Forces and potentials from energy bounds for ¹Σ⁺, ³Σ⁺ and ³Π in BLiH⁷⁺ (line, R = 0.8 bohr)

Two electrons move in the continuum around fixed nuclei: Li, B and H lie on a line in that order, with spacing R, where R = 0.8. In atomic units Ĥ = h₁ + h₂ + 1/r₁₂, with h = −∇²/2 − 3/r_Li − 5/r_B − 1/r_H. Energies omit the nuclear repulsion, 5/0.8 + 15/0.8 + 3/1.6 = 26.875. The point group is C∞v, of whose rotations about the z axis only multiples of 45° are used to sort the states. In each of the sectors ¹Σ⁺ (totally symmetric), ³Σ⁺ and ³Π (transforming like x), the levels are E₀ ≤ E₁ ≤ …, with each multiplet counted once. What does an enclosure of E₀ prove about the exact state?

Bounds are rounded outwards (lower ones and ρ down, upper ones up), and the factor 2λ + 2c − s is rounded up. Relative widths come from the printed numbers.

Certified lower bounds on the levels of h include −17.583 (1σ), −10.681 (2σ), −7.069 (1π), −6.823 (3σ), −5.159 (4σ), −4.439 (2π) and −3.587 (3π). Their sums bound the levels of Ĥ, as the repulsion is positive. Bazley's projection, 1/r₁₂ ≥ (Q r₁₂ Q)⁻¹ with Q spanned by the pairs of 37 orbitals, restores part of it:

sector | some low configurations without repulsion | Bazley's E₀ ≥ | Bazley's E₁ ≥
¹Σ⁺ | (1σ)² −35.166, 1σ 2σ −28.264, 1σ 3σ −24.406 | −32.528 | −26.768
³Σ⁺ | 1σ 2σ −28.264, 1σ 3σ −24.406, 1σ 4σ −22.742 | −27.034 | −23.285
³Π | 1σ 1π −24.652, 1σ 2π −22.022, 1σ 3π −21.170 | −23.420 | −21.173

A normalized ψ of K correlated Gaussians has λ = ⟨Ĥ⟩ and r = (Ĥ − λ)ψ. Even with half its kinetic energy, h is certified to stay above −32. So with T the electrons' kinetic energy and any s > 0, Ĥ + c ≥ (T + s)/2 for c = 64 + s/2. Given ρ ≤ E₁ and μ ≥ ⟨r|(Ĥ + c)⁻¹|r⟩, the weighted Temple inequality bounds λ − E₀ by ε = μ(ρ + c)/(ρ − λ). Where Bazley's bound on E₀ is closer, ε is the distance to that. The part χ of ψ orthogonal to the exact state lies above ρ and has ⟨χ|Ĥ − E₀|χ⟩ ≤ ε, so ‖χ‖² ≤ b = ε/(ρ − λ) and ⟨χ|T|χ⟩ ≤ τ = 2ε + (2λ + 2c − s)b. By hydrogen's inequality ⟨χ|1/r|χ⟩ ≤ ‖χ‖‖∇χ‖, its 1/r₁₂ is at most √(bτ), and its Σ1/r over both electrons twice that. For an operator A ≥ 0, √⟨A⟩ obeys the triangle inequality, so the exact mean lies between the two values (√⟨ψ|A|ψ⟩ ± √⟨χ|A|χ⟩)², once the larger is divided by 1 − b. Each step is rounded outwards, with μ covering the rounding of λ, and each ± has one more unit in its last digit for the rounding of the root before it.

¹Σ⁺ has ρ = −26.768, s = 20 and c = 74. Some smaller bases give:

K | λ | μ | ε | b | τ | √(T in ψ) ± √τ | exact T
32 | −32.2480 | 0.00428 | 0.0369 | 0.00674 | 0.502 | 4.644 ± 0.710 | [15, 29]
64 | −32.24962 | 0.000408 | 0.00352 | 0.000643 | 0.0479 | 4.644 ± 0.220 | [19.5, 23.7]
128 | −32.249763 | 3.31×10⁻⁵ | 0.000286 | 5.22×10⁻⁵ | 0.00389 | 4.6438 ± 0.0625 | [20.9, 22.2]

At K = 256 (39 s), λ = −32.2497738 and μ = 3.45×10⁻⁶. Rounding up, ε = 0.0000298, b = 0.0000298/5.4817738 = 5.44×10⁻⁶, τ = 2·0.0000298 + 63.51·5.44×10⁻⁶ = 0.000406 and √(bτ) = 4.70×10⁻⁵.

A | mean in ψ | its root ± √(bound in χ) | exact mean | relative width
T | 21.56445 | 4.6438 ± 0.0203 | [21.37, 21.76] | 1.8%
1/r₁₂ | 2.735256 | 1.65386 ± 0.00687 | [2.712, 2.759] | 1.7%
Σ1/r_Li | 2.767019 | 1.66344 ± 0.00971 | [2.734, 2.800] | 2.4%
Σ1/r_B | 9.170353 | 3.02826 ± 0.00971 | [9.11, 9.23] | 1.3%
Σ1/r_H | 2.396660 | 1.54811 ± 0.00971 | [2.366, 2.427] | 2.5%

³Σ⁺ has ρ = −23.285, s = 20 and c = 74. Some smaller bases give:

K | λ | μ | ε | b | τ | √(T in ψ) ± √τ | exact T
32 | −26.9979 | 0.00716 | 0.0361 | 0.00973 | 0.793 | 4.415 ± 0.892 | [12, 29]
64 | −27.0009 | 0.000789 | 0.0108 | 0.00291 | 0.237 | 4.415 ± 0.488 | [15.4, 24.2]
128 | −27.001212 | 6.87×10⁻⁵ | 0.000938 | 0.000253 | 0.0206 | 4.415 ± 0.145 | [18.2, 20.8]

At K = 256 (38 s), λ = −27.001236 and μ = 9.25×10⁻⁶. Rounding up, ε = 0.000127, b = 0.000127/3.716236 = 3.42×10⁻⁵, τ = 2·0.000127 + 74.00·3.42×10⁻⁵ = 0.00279 and √(bτ) = 0.000309.

A | mean in ψ | its root ± √(bound in χ) | exact mean | relative width
T | 19.49412 | 4.4152 ± 0.0530 | [19.02, 19.97] | 4.9%
1/r₁₂ | 1.23063 | 1.1093 ± 0.0177 | [1.191, 1.271] | 6.5%
Σ1/r_Li | 4.53870 | 2.1304 ± 0.0250 | [4.43, 4.65] | 4.8%
Σ1/r_B | 6.43063 | 2.5359 ± 0.0250 | [6.30, 6.56] | 4.0%
Σ1/r_H | 1.95674 | 1.3988 ± 0.0250 | [1.88, 2.03] | 7.7%

³Π has ρ = −21.173, s = 20 and c = 74 (its Gaussians also reach ³Φ, which Bazley's bound puts above −19.533). Some smaller bases give:

K | λ | μ | ε | b | τ | √(T in ψ) ± √τ | exact T
32 | −23.3826 | 0.00388 | 0.0374 | 0.0170 | 1.46 | 4.00 ± 1.22 | [7, 28]
64 | −23.3841 | 0.000651 | 0.0156 | 0.00706 | 0.605 | 4.004 ± 0.779 | [10, 24]
128 | −23.38439 | 0.000142 | 0.00340 | 0.00154 | 0.132 | 4.004 ± 0.365 | [13.2, 19.2]

At K = 256 (60 s), λ = −23.384439 and μ = 3.29×10⁻⁵. Rounding up, ε = 0.000786, b = 0.000786/2.211439 = 0.000356, τ = 2·0.000786 + 81.24·0.000356 = 0.0305 and √(bτ) = 0.00330.

A | mean in ψ | its root ± √(bound in χ) | exact mean | relative width
T | 16.0340 | 4.004 ± 0.176 | [14.6, 17.5] | 18%
1/r₁₂ | 1.21238 | 1.1011 ± 0.0576 | [1.08, 1.35] | 22%
Σ1/r_Li | 2.44572 | 1.5639 ± 0.0814 | [2.19, 2.71] | 21%
Σ1/r_B | 6.24347 | 2.4987 ± 0.0814 | [5.84, 6.66] | 13%
Σ1/r_H | 2.07631 | 1.4409 ± 0.0814 | [1.84, 2.32] | 23%

The total energy E is E₀ ∈ [λ − ε, λ] plus the centres' own 26.875. The virial theorem gives the force on a uniform stretch, −R dE/dR = E + ⟨T⟩:

state | E | E + ⟨T⟩ | dE/dR | the frame tends to
¹Σ⁺ | [−5.3749, −5.3747] | [15.9951, 16.3853] | [−20.49, −19.99] | expand
³Σ⁺ | [−0.1264, −0.1262] | [18.8936, 19.8438] | [−24.9, −23.6] | expand
³Π | [3.4897, 3.4906] | [18.0897, 20.9906] | [−26.3, −22.6] | expand

The exact means are ordered (with overlapping ones in braces) as follows.
T: ³Π < ³Σ⁺ < ¹Σ⁺
1/r₁₂: {³Π, ³Σ⁺} < ¹Σ⁺
Σ1/r_Li: ³Π < ¹Σ⁺ < ³Σ⁺
Σ1/r_B: {³Π, ³Σ⁺} < ¹Σ⁺
Σ1/r_H: {³Π, ³Σ⁺} < ¹Σ⁺